Zero-energy scattering off a soft barrier

(a) In three dimensions H = −∇² + V (ħ²/2m = 1), with V = 40 − 20r for r < 1 and V = 0 beyond. The regular zero-energy solution with ℓ = 1 has the radial part r(1 − a/r³) outside. Enclose a.
(b) The regular zero-energy solution with ℓ = 2 has the radial part r²(1 − a/r⁵) outside. The rest is as in (a).

Bounds are rounded outwards (lower ones down, upper ones up). Gaps and percentages come from the rounded numbers as printed.

(a) Write that part as rf. Then f + Kf = 1, where K takes each rⁿ in Vf to ((n + 5)/3 − rⁿ⁺²)/((n + 2)(n + 5)). K is positive for the product (f, g) = (1/3)∫Vfg r⁴dr, and a = (1, (1 + K)⁻¹1). The Born terms are mₖ = (1, Kᵏ1).

m₀ = (1, 1) = 8/3 − 10/9 = 14/9. As K ≥ 0, a ≤ 14/9 < 1.556.

K1 = 40/9 − 4r² + 10r³/9, so m₁ = (1, K1) = 320/27 − 400/81 − 160/21 + 140/27 − 200/243 = 6220/1701. Schwinger's a ≥ 2(1, g) − (g, (1 + K)g) with constant g gives a ≥ m₀²/(m₀ + m₁) = (14/9)²/(8866/1701) = 2058/4433 > 0.464.

m₂ = (K1, K1) = 12800/243 − 16000/729 − 12800/189 + 11200/243 + 35840/2187 − 608/27 + 18400/2673 − 500/729 = 1542484/168399. The same step on m₀ − a = (1, K(1 + K)⁻¹1) gives a ≤ m₀ − m₁²/(m₁ + m₂) = 14/9 − (6220/1701)²/(2158264/168399) < 0.513.

So 0.464 ≤ a ≤ 0.513, a gap of 9.9% of a itself. Numerically (uncertified) a ≈ 0.4957. On the same scale the lower bound misses it by 6.4%, and the upper bounds 1.556 and 0.513 by 214% and 3.5%. The partial sums of the Born series Σ(−1)ᵏmₖ are 1.56, −2.10 and 7.06, and it diverges, since its terms have begun to grow.

(b) Write that part as r²f. Then f + Kf = 1, where K takes each rⁿ in Vf to ((n + 7)/5 − rⁿ⁺²)/((n + 2)(n + 7)). K is positive for the product (f, g) = (1/5)∫Vfg r⁶dr, and a = (1, (1 + K)⁻¹1).

m₀ = (1, 1) = 8/7 − 1/2 = 9/14. As K ≥ 0, a ≤ 9/14 < 0.6429.

K1 = 8/3 − 20r²/7 + 5r³/6, so m₁ = (1, K1) = 64/21 − 4/3 − 160/63 + 38/21 − 10/33 = 472/693. Schwinger's a ≥ 2(1, g) − (g, (1 + K)g) with constant g gives a ≥ m₀²/(m₀ + m₁) = (9/14)²/(1835/1386) = 8019/25690 > 0.3121.

m₂ = (K1, K1) = 512/63 − 32/9 − 2560/189 + 608/63 + 20960/4851 − 2600/441 + 1550/819 − 25/126 = 301361/378378. The same step on m₀ − a = (1, K(1 + K)⁻¹1) gives a ≤ m₀ − m₁²/(m₁ + m₂) = 9/14 − (472/693)²/(559073/378378) < 0.3289.

So 0.3121 ≤ a ≤ 0.3289, a gap of 5.2% of a itself. Numerically (uncertified) a ≈ 0.32477. On the same scale the lower bound misses it by 3.9%, and the upper bounds 0.6429 and 0.3289 by 98% and 1.3%. The partial sums of the Born series Σ(−1)ᵏmₖ are 0.643, −0.0382 and 0.758, and it diverges, since its terms have begun to grow.